Delsarte–Yudin and Cohn–Woo three-point bounds for 23 particles on the sphere S² with the logarithmic repulsion −ln r

N = 23 classical particles lie on the unit sphere in ℝ³, and r is the chord between two. The energy E sums −ln r over all 253 pairs, and E₀ is its minimum.

Bounds are rounded outwards (lower ones down, upper ones up). The percentages that pairs and triples leave or close come from the printed bounds, and shares of the slack are rounded so that they add up.

With t = x·y = 1 − r²/2, a pair has f(t) = −½ ln(2 − 2t). The zonal polynomials of S² are P₁ = t, P₂ = (3t² − 1)/2, P₃ = (5t³ − 3t)/2, P₄ = (35t⁴ − 30t² + 3)/8, P₅ = (63t⁵ − 70t³ + 15t)/8, P₆ = (231t⁶ − 315t⁴ + 105t² − 5)/16, P₇ = (429t⁷ − 693t⁵ + 315t³ − 35t)/16, … By the addition theorem, each structure factor S_k = 1 + (2/23) Σ_pairs P_k(t) is a sum of squares. For h = Σ c_k P_k,
E = 264.5 c₀ − 11.5 h(1) + Σ_pairs (f − h) + 11.5 Σ_(k≥1) c_k S_k,
so E₀ ≥ 264.5 c₀ − 11.5 h(1) if h ≤ f and c₁, c₂, … ≥ 0.

Where should h touch f? The uniform moments are ⟨t^j⟩ = 0, 1/3, 0, 1/5, 0, 1/7, 0, 1/9, … If S₁ to S_m vanished, a particle's 22 partners would have Σ t^j = 23⟨t^j⟩ − 1 = −1, 20/3, −1, 18/5, −1, 16/7, −1, 14/9, … up to j = m. Rule m, the Gauss or Radau quadrature for these sums, puts w partners at each root t of a polynomial. As f's derivatives are nonnegative, its Hermite interpolant there is an h ≤ f. Each has c_k ≥ 0, and proves E₀ ≥ 11.5 Σ w f. The last column is the rule's own 1 + Σ w P_(m+1)(t), which no real configuration can make negative. All entries are calculated from the unrounded t and w.
m | polynomial | t (w) | f(t) | lower bound | S_(m+1)
1 | 22t + 1 | −1/22 (22) | −0.3688 | −93.4 | −9.9
2 | (t + 1)(63t − 17) | −1 (5.46), 0.270 (16.54) | −0.6931, −0.1893 | −79.55 | −10
3 | 57t² + 6t − 17 | −0.601 (10.86), 0.496 (11.14) | −0.5820, −0.003967 | −73.17 | −6.6
4 | (t + 1)(85t² − 22t − 17) | −1 (2.39), −0.336 (11.05), 0.595 (8.57) | −0.6931, −0.4915, 0.1053 | −71.07 | −6.3
5 | 70t³ + 15t² − 36t − 3 | −0.794 (5.84), −0.082 (9.48), 0.661 (6.67) | −0.6388, −0.3858, 0.1948 | −70.047 | −3.8
6 | (t + 1)(385t³ − 45t² − 165t + 9) | −1 (1.26), −0.627 (6.69), 0.054 (8.25), 0.689 (5.81) | −0.6931, −0.5898, −0.3188, 0.2380 | −69.739 | −2.2
7 | 245t⁴ + 140t³ − 150t² − 60t + 9 | −0.899 (2.96), −0.491 (6.21), 0.119 (7.35), 0.699 (5.48) | −0.6672, −0.5461, −0.2831, 0.2533 | −69.6656 | 1.9
At m = 8, the rule has a root outside (−1, 1). Rule 7 has S₉ = 7.0, S₁₀ = −0.90, S₁₁ = −1.7, S₁₂ = 1.4, S₁₃ = −0.024. Imposing S_k ≥ 0 up to k = 24 gives −69.6504.

For an explicit h of degree 6, round the nodes to −1, −0.6, −0.6, 0.1, 0.1, 0.7, 0.7 (doubled where h is tangent). Calculated unrounded and shown to 5 decimals, f's divided differences are
order 0: −0.69315, −0.58158, −0.58158, −0.29389, −0.29389, 0.25541, 0.25541
order 1: 0.27893, 0.3125, 0.41097, 0.55556, 0.91551, 1.66667
order 2: 0.08393, 0.14068, 0.20654, 0.59992, 1.25193
order 3: 0.05159, 0.0941, 0.3026, 1.08667
order 4: 0.03864, 0.16039, 0.60313
order 5: 0.07162, 0.34057
order 6: 0.15821
h = −0.69315 + 0.27893(t + 1) + 0.08393(t + 1)(t + 0.6) + 0.05159(t + 1)(t + 0.6)² + 0.03864(t + 1)(t + 0.6)²(t − 0.1) + 0.07162(t + 1)(t + 0.6)²(t − 0.1)² + 0.15821(t + 1)(t + 0.6)²(t − 0.1)²(t − 0.7)
= −0.34682 + 0.50435t + 0.23754t² + 0.09959t³ + 0.13916t⁴ + 0.27729t⁵ + 0.15821t⁶
= −0.21721 + 0.68295 P₁ + 0.31322 P₂ + 0.16308 P₃ + 0.08112 P₄ + 0.03521 P₅ + 0.01096 P₆.
Here f − h = (t + 1)(t + 0.6)²(t − 0.1)²(t − 0.7)² f⁽⁷⁾(ξ)/5040 ≥ 0, h(1) = 1.0693 and E₀ ≥ −69.75.

Could real particles follow rule 7? Call its shells A, B, C, D. The polynomials ℓ_a = Σ ℓ_ak P_k that are 1 on shell a and 0 on the others are 0.1028 − 0.4247 P₁ + 0.3287 P₂ − 0.6022 P₃, 0.344 − 0.1754 P₁ + 0.1821 P₂ + 1.3508 P₃, 0.2164 − 0.1949 P₁ − 1.2799 P₂ − 1.1119 P₃, 0.3368 + 0.795 P₁ + 0.7691 P₂ + 0.3633 P₃. Sums of their products would be uniform averages, so a pair in shell c, at t, would carry 23 Σ ℓ_ak ℓ_bk P_k(t)/n_k − ℓ_a(1)δ_bc − ℓ_b(1)δ_ac triangles with the other sides a and b, where n_k = 1, 3, 5, 7 counts harmonics. The table uses the unrounded t and ℓ, and takes each triangle on one of its sides.
ab on c | Gram determinant | count
AA on A | −2.876 | −0.012
AB on A | −1.649 | 0.044
AC on A | −0.437 | −0.094
AD on A | 0.025 | 2.023
BB on A | −0.722 | −0.184
BC on A | 0.042 | 3.02
BD on A | 0.079 | 3.331
CC on A | 0.138 | 4.282
CD on A | −0.46 | 0.141
DD on A | −1.662 | −0.012
BB on B | 0.042 | 1.824
BC on B | 0.562 | 1.928
BD on B | 0.367 | 1.546
CC on B | 0.717 | 1.677
CD on B | 0.175 | 2.304
DD on B | −0.696 | 0.045
CC on C | 0.961 | 1.536
CD on C | 0.503 | 1.67
DD on C | 0.126 | 1.808
DD on D | 0.218 | 2.013
The count is negative for AA on A, AC on A, BB on A and DD on A. The count is positive, although a negative determinant forbids the triangle, for AB on A, CD on A and DD on B.

For three distinct particles x, y, z let u = x·y, v = x·z, p = y·z − uv and q = (1 − u²)(1 − v²). The zonal polynomials of the azimuths about x become Q₀ = 1, Q₁ = p, Q₂ = 2p² − q, Q₃ = 4p³ − 3pq, Q₄ = 8p⁴ − 8p²q + q², Q₅ = 16p⁵ − 20p³q + 5pq², … Averaged over triples, M_k[i, j] = 21⟨u^i v^j Q_k⟩ + ⟨u^(i+j) (1 − u²)^k⟩ is positive semidefinite, by the same addition theorem, and the Gram determinant requires q ≥ p². A semidefinite program adds this up to total degree D, and interval arithmetic verifies its bound.
D | moments | nearest shells t (w) with w > 0.06, uncertified | lower bound | seconds
14 | 146 | …, −0.09 (0.4), −0.002 (3.6), 0.21 (4), 0.69 (0.3), 0.7 (5) | −69.6500 | 3.2
16 | 203 | …, −0.03 (3.2), 0.18 (4.6), 0.43 (0.2), 0.69 (4.4), 0.74 (0.9) | −69.6396 | 12

The best of 1000 numerical descents has, numerically, the point group D3, 5 kinds of site (6 + 6 + 6 + 3 + 2) and the Delaunay coordinations 5 (×12), 6 (×11), with t from −1 to 0.750. Its verified energy gives −69.6396 ≤ E₀ ≤ −69.5783. Random positions average −48.87, so the correlation energy (the amount that the upper bound saves) is 20.71. Pairs alone leave 0.35% of the correlation energy. Triples close 0.6% of that at D = 14 and 15.0% at D = 16, leaving 0.30%.

At D = 16 the gain over pairs (uncertified) falls to 93% without q ≥ p², 93% without M₀, 16% without M₁, 34% without M₂, 29% without M₃, 90% without M₄ and 86% without M₅. These tests don't cover the other constraints. S₁ to S₁₀ are 0, 0.00013, 0, 0.00022, 0, 0.0065, 0, 2.9, 4.6, 0 in the relaxed optimum (where 0 means under 10⁻⁴) and 0, 0.00028, 0.0013, 0.0085, 0.0058, 0.035, 0.19, 3.2, 3.1, 0.72 in the trial. On the trial, the certificate's slack comes from penalized triangles (58%), M₂ (8%), the S_k (7%), M₁ (6%), M₀ (6%) and smaller terms (15%). No pair's slack can exceed the gap, so interval bounds on it show that a ground state has every r ≥ 0.31.